A one-dimensional mixture of two Bose gases and one Fermi gas with contact repulsion

Spinless particles fill an infinite line, with ħ = 1, total density 1 and pair potentials λc δ(x − x′). We bound the ground-state energy per particle, E, at λ = 0.02, 0.2, 1 and 10.

Species | Density | Mass | c with A | c with B | c with C
A (boson) | 0.2 | 1 | 8 | 2 | 1
B (boson) | 0.4 | 2 | 2 | 2 | 1
C (fermion) | 0.4 | 2 | 1 | 1 | –

Bounds on E and e(γ) are rounded outwards (lower ones down, upper ones up). Gaps come from the printed numbers.

A Lieb–Liniger gas of density n, inverse mass μ and coupling g has the energy density μn³e(γ)/2, with γ = g/(μn). Here e rises from γ at weak coupling to π²/3, and is enclosed from its integral equation, at the unrounded γ. The lowest state of any symmetry is bosonic, so this is a lower bound for any set of species that share μ and g. Split H into such pieces, where the μ's of those that hold a species add to at most its 1/mass, and the g's of those that hold a pair to at most its λc. The pieces' energies add to a lower bound. Like fermions never meet, so their coupling counts as ∞.

λ | Piece | n | μ | g | γ | e(γ) ≥ | Energy
0.02 | ABC | 1 | 0.015 | 0.02 | 1.33 | 0.79234 | 0.005943
0.02 | AB | 0.6 | 0.36 | 0.02 | 0.0926 | 0.081190 | 0.003157
0.02 | A | 0.2 | 0.625 | 0.12 | 0.960 | 0.61941 | 0.001549
0.02 | C | 0.4 | 0.485 | ∞ | ∞ | 3.2898 | 0.051058
So E ≥ 0.06170.
0.2 | ABC | 1 | 0.14 | 0.2 | 1.43 | 0.8327 | 0.05829
0.2 | AB | 0.6 | 0.36 | 0.2 | 0.926 | 0.6023 | 0.02342
0.2 | A | 0.2 | 0.5 | 1.2 | 12.0 | 2.434 | 0.00487
0.2 | C | 0.4 | 0.36 | ∞ | ∞ | 3.289 | 0.03789
So E ≥ 0.1244.
1 | ABC | 1 | 0.33 | 1 | 3.03 | 1.359 | 0.2242
1 | AB | 0.6 | 0.17 | 1 | 9.80 | 2.296 | 0.0422
1 | A | 0.2 | 0.5 | 6 | 60.0 | 3.081 | 0.0062
1 | C | 0.4 | 0.17 | ∞ | ∞ | 3.289 | 0.0179
So E ≥ 0.290.
10 | ABC | 1 | 0.5 | 10 | 20.0 | 2.724 | 0.6810
10 | A | 0.2 | 0.5 | 70 | 700 | 3.271 | 0.0065
So E ≥ 0.687. Unused coupling: AB 10, BB 10.

From above, a group of species shares one Lieb–Liniger wavefunction, with μ averaged over its particles and g over its pairs. Groups that overlap are independent, and add the mean field λc n n′ for each two of their species. Separate domains divide the line; n is then the density inside one, and its energy is weighted by its share.

λ | Group | Domain (share) | n | μ | g | γ | e(γ) ≤ | Energy
0.02 | A | 1 (1) | 0.2 | 1 | 0.16 | 0.800 | 0.5372 | 0.002149
0.02 | B | 1 (1) | 0.4 | 0.5 | 0.04 | 0.200 | 0.1647 | 0.002635
0.02 | C | 1 (1) | 0.4 | 0.5 | ∞ | ∞ | 3.290 | 0.052640
Mean field adds 0.008000, so E ≤ 0.06543.
0.2 | AB | 1 (1) | 0.6 | 2/3 | 8/15 | 1.33 | 0.7925 | 0.05706
0.2 | C | 1 (1) | 0.4 | 0.5 | ∞ | ∞ | 3.290 | 0.05264
Mean field adds 0.04800, so E ≤ 0.1577.
1 | AB | 1 (1) | 0.6 | 2/3 | 8/3 | 6.67 | 2.004 | 0.1443
1 | C | 1 (1) | 0.4 | 0.5 | ∞ | ∞ | 3.290 | 0.0526
Mean field adds 0.2400, so E ≤ 0.437.
10 | A | 1 (0.24) | 5/6 | 1 | 80 | 96.0 | 3.158 | 0.2193
10 | B | 2 (0.37) | 40/37 | 0.5 | 20 | 37.0 | 2.963 | 0.3463
10 | C | 3 (0.39) | 40/39 | 0.5 | ∞ | ∞ | 3.290 | 0.3461
So E ≤ 0.912.

Method | λ = 0.02 | λ = 0.2 | λ = 1 | λ = 10
E ≥, pieces of one species (0.02 s per λ) | 0.05742 | 0.0780 | 0.101 | 0.116
E ≥, pieces of up to two species (0.05 s) | 0.06063 | 0.1079 | 0.227 | 0.376
E ≥, pieces of up to three species (0.06 s) | 0.06170 | 0.1244 | 0.290 | 0.687
E ≤, all independent | 0.06543 | 0.1581 | 0.502 | 4.117
E ≤, one group | 0.98697 | 0.9870 | 0.987 | 0.987
E ≤, all apart | 0.13934 | 0.3554 | 0.648 | 0.912
E ≤, best grouping | 0.06543 | 0.1577 | 0.437 | 0.912
best gap/upper bound | 5.7% | 21% | 34% | 25%